Casimir inequalities for a spin-(1, ½, ½, ½) Heisenberg strip with four sites, two squares, one octagon and one pendant spin per cell

Each cell n ∈ ℤ has spins aₙ, bₙ, cₙ and dₙ of lengths 1, ½, ½ and ½ (ħ = 1), and

H = Σₙ [aₙ·bₙ + aₙ·aₙ₊₁ + bₙ·cₙ + bₙ·bₙ₊₁ + cₙ·dₙ + cₙ·cₙ₊₁].

Bound the ground-state energy per cell, e, in exact rationals by adding angular momenta.

Bounds and percentage ranges are rounded outwards (lower ends down, upper ends up). The gap and percentages come from the printed bounds.

Averaged over n, let x = ⟨aₙ·bₙ⟩, y = ⟨aₙ·aₙ₊₁⟩, z = ⟨bₙ·cₙ⟩, u = ⟨bₙ·bₙ₊₁⟩, v = ⟨cₙ·dₙ⟩ and w = ⟨cₙ·cₙ₊₁⟩, so that e = x + y + z + u + v + w. A block here is two groups of spins, with one coupling inside each and one between them. The pairs in a group of total length A add up to [A(A + 1) − Σs(s + 1)]/2, and groups of lengths A ≥ B have a scalar product in [−B(A + 1), AB]. A block's lowest level is a linear inequality on the means, and a linear program combines these.

Single bonds give x ≥ −1, y ≥ −2, z ≥ −3/4, u ≥ −3/4, v ≥ −3/4 and w ≥ −3/4, so e ≥ −1 − 2 − 3/4 − 3/4 − 3/4 − 3/4 = −6.

Blocks of three spins:
- b₁·(a₁ + c₁) ≥ −½×(3/2 + 1), so x + z ≥ −5/4 (the last optimum had −7/4).
- a₂·(a₁ + a₃) ≥ −1×(2 + 1), so y ≥ −3/2 (was −2).
- b₂·(b₁ + b₃) ≥ −½×(1 + 1), so u ≥ −1/2 (was −3/4).
- c₁·(d₁ + c₂) ≥ −½×(1 + 1), so v + w ≥ −1 (was −3/2).
Then e = (x + z) + y + u + (v + w) ≥ −5/4 − 3/2 − 1/2 − 1 = −17/4 = −4.25. An optimal point is x = −3/4, y = −3/2, z = −1/2, u = −1/2, v = −1/2, w = −1/2.

Blocks of four spins:
- a₂·(a₁ + b₂ + a₃) ≥ −1×(5/2 + 1), so x + 2y ≥ −7/2 (was −15/4).
- b₂·(b₁ + a₂ + b₃) ≥ −½×(2 + 1), so x + 2u ≥ −3/2 (was −7/4).
- c₁·(b₁ + d₁ + c₂) ≥ −½×(3/2 + 1), so z + v + w ≥ −5/4 (was −3/2).
Then e = (1/2)(x + 2y) + (1/2)(x + 2u) + (z + v + w) ≥ −7/4 − 3/4 − 5/4 = −15/4 = −3.75. An optimal point is x = −1/2, y = −3/2, z = −1/4, u = −1/2, v = −3/4, w = −1/4. Such blocks of five or six gain nothing in x, y, z, u, v and w alone.

All two-group blocks of up to six among nine consecutive spins (ordered a₁, b₁, c₁, d₁, a₂, …), with 26 unknowns, stay at −15/4.

From above, take products of blocks in which two groups at full length are coupled to their least total spin. The projection theorem gives the moments, and a bond between blocks has their product. Periods of 1 and 2 cells were searched.
- Single spins, repeated every two cells: point a₁, c₁, b₂, d₂ up and b₁, d₁, a₂, c₂ down. Then x = −1/2, y = −1, z = −1/4, u = −1/4, v = −1/4 and w = −1/4, so e ≤ −5/2 = −2.5.
- Pairs: nothing lower was found.
- Up to five spins, repeated every two cells: couple a₁ + b₂ (spin 3/2) with b₁ + a₂ (spin 3/2) to a singlet, so that, for example, ⟨a₁·a₂⟩ = −5/3, ⟨b₁·b₂⟩ = −5/12 and ⟨a₁·b₁⟩ = −5/6; couple c₁ with d₁ to a singlet, so that ⟨c₁·d₁⟩ = −3/4; likewise c₂ with d₂. Then x = −5/6, y = (−5/3 + 0)/2 = −5/6, z = 0, u = (−5/12 + 0)/2 = −5/24, v = −3/4 and w = 0, so e ≤ −21/8 = −2.625.

Numerically, weighted clusters of 11 spins certify e ≥ −3.591 (0.5 s for the best cluster tried), and a matrix-product state of bond dimension 32 certifies e ≤ −3.316 (1 s). The gap between the rational bounds −15/4 and −21/8 is 1.13, about 34% of |e| ≈ 3.316. By the numerical bounds, the rational lower bound's own error is 14 to 39% of that gap.

The matrix-product state has x = −0.670, y = −1.277, z = −0.267, u = −0.315, v = −0.535 and w = −0.253 (uncertified). Its excess over −15/4, which includes its own error, is the sum of each inequality's slack times its multiplier:

inequality | slack | multiplier | product
x + 2y ≥ −7/2 | 0.276 | 1/2 | 0.138
x + 2u ≥ −3/2 | 0.200 | 1/2 | 0.100
z + v + w ≥ −5/4 | 0.195 | 1 | 0.195

These products, from the rounded means, add up to 0.433.

With coupling J on the w bonds, e = x + y + z + u + v + Jw. Other blocks then matter too:
- c₁·(b₁ + d₁) ≥ −½×(1 + 1), so z + v ≥ −1.
- c₂·(c₁ + b₂ + d₂ + c₃) ≥ −½×(2 + 1), so z + v + 2w ≥ −3/2.
- c₂·(c₁ + c₃) ≥ −½×(1 + 1), so w ≥ −1/2.

J | optimal x, y, z, u, v, w | e ≥
0 to 2 | −1, −5/4, −1/4, −1/4, −3/4, −1/4 | −7/2 − (1/4)J
2 to 4 | −1, −5/4, −1/4, −1/4, −1/4, −1/2 | −3 − (1/2)J